Three spinless fermions on a ring with a barrier

Three spinless fermions (ħ = m = 1) move in the continuum on a ring of circumference 6, with −3 ≤ x ≤ 3, in the potential v(x) = 0.2χ[−0.5, 0.5], where χ is 1 on its interval and 0 elsewhere. They have the softened dipolar repulsion w(r) = 0.5/(r² + 0.5625)^(3/2) along the chord r = (6/π)|sin(πΔx/6)|. E is the lowest level without flux. What does a flux Φ of half a quantum do?

Bounds, including those on w and one-particle levels, are rounded outwards (lower ones down, upper ones up). Gaps come from the printed numbers.

The lowest one-particle levels are:
Φ | orbital | free wavenumber | energy to first order in v | certified at least
0 | 1 | 0 | 0 + 0.033 | 0.029
0 | 2, 3 | ±(1/3)π | 0.548 + 0.033 ± 0.028 | 0.553, 0.610
0 | 4, 5 | ±(2/3)π | 2.193 + 0.033 ± 0.014 | 2.212, 2.242
½ | 1, 2 | ±(1/6)π | 0.137 + 0.033 ± 0.032 | 0.138, 0.198
½ | 3, 4 | ±(1/2)π | 1.234 + 0.033 ± 0.021 | 1.245, 1.290
Dropping w gives E ≥ 0.029 + 0.553 + 0.610 = 1.192, and w ≥ w(6/π) ≥ 0.057 for each of three pairs raises that to 1.363.

A preliminary trial state gives E ≤ 1.61. Bazley's inequality w ≥ P[P(w + c)⁻¹P]⁻¹P − c holds for any projection P and shift c > 0. If P keeps the orbital products with energy under the cutoff 1.61 + 3c, all others stay at or above 1.61, and a finite matrix gives the bound. Projected singly, the pairs in the orbitals (1,2,3), even or odd under exchange, would trade means for harmonic means:
pair | number | ⟨w⟩ | 1/⟨1/(w + 0.3)⟩ − 0.3
(1,2) odd | 1 | 0.314 − 0.204 ≈ 0.110 | 0.096
(1,3) odd | 1 | 0.307 − 0.193 ≈ 0.114 | 0.098
(2,3) odd | 1 | 0.257 − 0.059 ≈ 0.198 | 0.162
First order is about 1.192 + 0.110 + 0.114 + 0.198 ≈ 1.614. The cutoff 2.51 keeps one state and gives 1.548. The best trial state's main configurations in the first eight orbitals have these uncertified weights.
orbitals | energy | in that matrix's lowest state | in the best trial state
(1,2,3) | 0.029 + 0.553 + 0.610 = 1.192 | 1.0000 | 0.9982
(1,4,5) | 0.029 + 2.212 + 2.242 = 4.483 | left out | 0.0016
all others | – | under 0.0005 | 0.0002

Rayleigh–Ritz gives upper bounds, and gaps are relative to w's effect, 0.416.
c | cutoff | states | lower | upper | gap | time
0.3 | 2.51 | 1 | 1.548 | 1.616 | 16% | 50 ms
0.5 | 3.11 | 5 | 1.563 | 1.616 | 13% | 50 ms
1.5 | 6.11 | 14 | 1.6022 | 1.6100 | 1.9% | 50 ms
3 | 10.61 | 39 | 1.6071 | 1.6084 | 0.31% | 50 ms
7 | 22.61 | 144 | 1.60799 | 1.60814 | 0.036% | 80 ms
15 | 46.61 | 448 | 1.6080874 | 1.6080929 | 0.0013% | 0.20 s
At the fixed cutoff 22.61, c = 0.35 gives 1.60688, c = 3.5 gives 1.60787, c = 7 gives 1.60799 and c = 7.7 gives only the omitted states' 22.61 − 3 × 7.7 = −0.49. Altogether 1.6080874 ≤ E ≤ 1.6080929.

The same method encloses the other state.
state | bound without w | main orbitals and weight | lower | upper | minus E
lowest level at Φ = ½ | 1.581 | (1,2,3), over 99% | 1.9953359 | 1.9953412 | [0.3872430, 0.3872538]
The flux raises the ground state by between 0.3872430 and 0.3872538.

Other repulsions give:
w | ground state at Φ = 0 | at Φ = ½ | shift
0.05/(r² + 0.5625)^(3/2) | [1.23542, 1.23544] | [1.62416, 1.62417] | [0.38872, 0.38875]
0.125/(r² + 0.5625)^(3/2) | [1.29835, 1.29836] | [1.68683, 1.68684] | [0.38847, 0.38849]
0.25/(r² + 0.5625)^(3/2) | [1.40248, 1.40249] | [1.79054, 1.79055] | [0.38805, 0.38807]
0.75/(r² + 0.5625)^(3/2) | [1.81041, 1.81043] | [2.19689, 2.19691] | [0.38646, 0.38650]